Young-diagram inequalities for the SU(3) ladder with decorated rungs

For each n ∈ ℤ, the sites aₙ, bₙ and cₙ have three states (colours), P swaps two sites, and

H = Σₙ [2 [P(aₙ, aₙ₊₁) + P(cₙ, cₙ₊₁)] + P(aₙ, bₙ) + P(bₙ, cₙ)].

Bound the ground-state energy per cell, e, in exact rationals.

Bounds and percentage ranges are rounded outwards (lower ends down, upper ends up). The gap and percentages come from the printed bounds.

Averaged over n, let x = ⟨P(aₙ, aₙ₊₁) + P(cₙ, cₙ₊₁)⟩/2 and y = ⟨P(aₙ, bₙ) + P(bₙ, cₙ)⟩/2, so that e = 4x + 2y. A block here is two groups of sites, with one coupling inside each and one between them. The sum P(A) of all swaps in a group equals Σ(column − row) over the boxes of its Young diagram, which has at most three rows and is written by row lengths. The swaps across are P(A; B) = P(A ∪ B) − P(A) − P(B), and α⊗β → γ gives the diagrams of A, B and A ∪ B. A block's lowest level, averaged over its images under the lattice's symmetries, is a linear inequality on the means, and a linear program combines these.

Single bonds give x ≥ −1 and y ≥ −1, so e ≥ −4 − 2 = −6. Such blocks of three gain nothing in x and y alone.

Blocks of four sites:
- P(a₁, b₂, a₃; a₂) is least for [21]⊗[1] → [211], at −2 − 0 = −2, so 2x + y ≥ −2 (the last optimum had −3).
Then e = 2(2x + y) ≥ −4. An optimal point is x = −1, y = 0. Such blocks of five or six gain nothing in x and y alone.

All two-group blocks of up to six among seven consecutive sites (ordered a₁, b₁, c₁, a₂, …), with 10 unknowns, stay at −4.

From above, take products of antisymmetrized blocks. A swap is −1 inside one, and between blocks its mean is the chance of equal colours. Periods of 1, 2, 3 and 4 cells were searched.
- Single sites, repeated every two cells: give colour 1 to a₁, c₁, b₂ and colour 2 to b₁, a₂, c₂. Then x = 0 and y = 0, so e ≤ 0.
- Pairs, repeated every four cells: antisymmetrize a₁a₂ in colours {1, 2}, c₁c₂ in colours {1, 2}, a₃a₄ in colours {1, 3} and c₃c₄ in colours {1, 3}; give colour 2 to b₃, b₄ and colour 3 to b₁, b₂. Then x = (−4×1 + 4×1/4)/8 = −3/8 and y = 0, so e ≤ −3/2 = −1.5.
- Up to three sites, repeated every two cells: antisymmetrize a₁b₁a₂ in a singlet and c₁b₂c₂ in a singlet. Then x = (−2×1 + 2×1/3)/4 = −1/3 and y = (−2×1 + 2×1/3)/4 = −1/3, so e ≤ −2.

Numerically, weighted clusters of 9 sites certify e ≥ −3.812 (0.6 s for the best cluster tried), and a matrix-product state of bond dimension 32 certifies e ≤ −3.057 (6 s). The gap between the rational bounds −4 and −2 is 2.00, about 40% of the best upper bound's depth below the infinite-temperature energy of 2. By the numerical bounds, the rational lower bound's own error is 9 to 48% of that gap.

The matrix-product state has x = −0.437 and y = −0.654 (uncertified).

With coupling J on the y bonds, e = 4x + 2Jy. The inequalities above give:

J | optimal x, y | e ≥
0 to 1 | −1, 0 | −4
1 to 8 | −1/2, −1 | −2 − 2J